Periodic minorants for the fluxonium potential 0.5φ² − 2 cos φ

A Josephson junction shunted by an inductor, at zero flux, has H = 4n² + V in units of its charging energy, with V = 0.5φ² − 2 cos φ. Here n = −i d/dφ, and φ runs over the whole line. Bound the two lowest levels, E₀ and E₁.

Bounds, including those on π² and E₁ − E₀, are rounded outwards (lower ones down, upper ones up). Gaps come from the printed numbers.

Replacing the cosine by −2 leaves an oscillator of frequency √8, so E₀ ≥ −0.59 and E₁ ≥ 2.24. To do better, take a whole number M, put z = cos(φ/M), and keep the first J of the positive terms in φ² = M²[2(1 − z) + (1/3)(1 − z)² + (4/45)(1 − z)³ + …], for |φ| ≤ πM. Neumann cuts at ±πM only lower the levels, so in each parity the lesser of the inner level and the least V outside is a lower bound. With M = 2, V > 17.6 outside, as π² > 9.8, and J = 1 gives V ≥ −4z² − 4z + 6 inside. The inner problem's lowest even and odd states ψ have the sign of a factor G, so μₜ = ∫zᵗGψ dφ are moments of a positive measure (Handy and Bessis). Write (H − E)Gh(z) = GR, with primes for d/dz. Then ∫GRψ dφ = 0 is their recursion.
For E₀, with G = 1 and μ₀ = 1:
  R = (z² − 1)h″ + zh′ + (−4z² − 4z + 6 − E)h
  −4μₜ₊₂ − 4μₜ₊₁ + [(t² + 6) − E]μₜ − t(t − 1)μₜ₋₂ = 0
  μ₂ = 1.5 − 0.25E − μ₁
  μ₃ = −1.5 + 0.25E + 2.75μ₁ − 0.25Eμ₁
  μ₄ = (76 − 20E + E² − 84μ₁ + 8Eμ₁)/16
At E = 0.15,
  h = z⁴ + 1.2z² + 0.45z + 0.5
  h′ = 4z³ + 2.4z + 0.45
  h″ = 12z² + 2.4
  R = −4z⁶ − 4z⁵ + 17.05z⁴ − 6.6z³ − 3.98z² + 1.0825z + 0.525
R is positive for −1 < z < 1, with minimum 0.012 at z ≈ 0.659. As h > 0 too, the local energy E + R/h exceeds E, and E₀ > 0.15 (Barta).
For E₁, with G = sin(φ/4) and μ₀ = 1:
  R = (z² − 1)h″ + (2z + 1)h′ + (−4z² − 4z + 6.25 − E)h
  −4μₜ₊₂ − 4μₜ₊₁ + [0.25(4t² + 4t + 25) − E]μₜ + tμₜ₋₁ − t(t − 1)μₜ₋₂ = 0
  μ₂ = (25 − 4E − 16μ₁)/16
  μ₃ = (−21 + 4E + 49μ₁ − 4Eμ₁)/16
  μ₄ = (1433 − 360E + 16E² − 1440μ₁ + 128Eμ₁)/256
At E = 4.234,
  h = z⁶ + 3z⁵ + 6.3z⁴ + 12.6z³ + 19.2z² + 19.1z + 9.64
  h′ = 6z⁵ + 15z⁴ + 25.2z³ + 37.8z² + 38.4z + 19.1
  h″ = 30z⁴ + 60z³ + 75.6z² + 75.6z + 38.4
  R = −4z⁸ − 16z⁷ + 6.816z⁶ + 26.448z⁵ − 3.4992z⁴ − 11.3984z³ + 1.1472z² + 0.9456z + 0.13424
R is positive for −1 < z < 1, with minimum 0.027 at z ≈ 0.544. Also h > 0, so E₁ > 4.234.

The table has the best bounds found for other M and J too, each with an exactly checked h. Diagonalization guides the choice of M, E and the highest moment, and the times leave out the lower orders run first. The gap is from E₀'s lower bound to its best upper bound, which is given below, relative to E₁ − E₀ ≈ 4.19.

M | J | highest moment in either parity | E₀ ≥ | E₁ ≥ | gap | seconds
2 | 1 | 12 | 0.249 | 4.24 | 0.0074 | 0.2
2 | 2 | 12 | 0.2755 | 4.421 | 0.0011 | 0.2
3 | 1 | 16 | 0.266 | 4.381 | 0.0034 | 0.3
3 | 3 | 20 | 0.28003 | 4.4694 | 3.2×10⁻⁵ | 0.4
4 | 4 | 24 | 0.2801599 | 4.471293 | 6.5×10⁻⁷ | 0.6
5 | 8 | 32 | 0.280162613 | 4.47134784 | 3.8×10⁻⁹ | 2

For M = 3 and J = 3 the potential is −8.4z³ + 2.7z² − 7.2z + 10.9. Moments up to z⁴, z⁸, z¹², z¹⁶ and z²⁰ give E₀ ≥ −1.8, 0.16, 0.2789, 0.28003 and 0.28003.

From above, a Gaussian of variance v, and φ times it, have the energies
  1/v + 0.5v − 2 exp(−0.5v)
  3/v + 1.5v − 2(1 − v) exp(−0.5v)

oscillator states of each parity | v | E₀ ≤ | E₁ ≤
1 | 1 | 0.2870 | 4.501
4 | 1 | 0.280178 | 4.47148
12 | 1 | 0.280162629 | 4.47134801
45 | 0.6 | 0.280162629 | 4.47134801

So the best bounds put the transition energy E₁ − E₀ in [4.191185211, 4.191185397].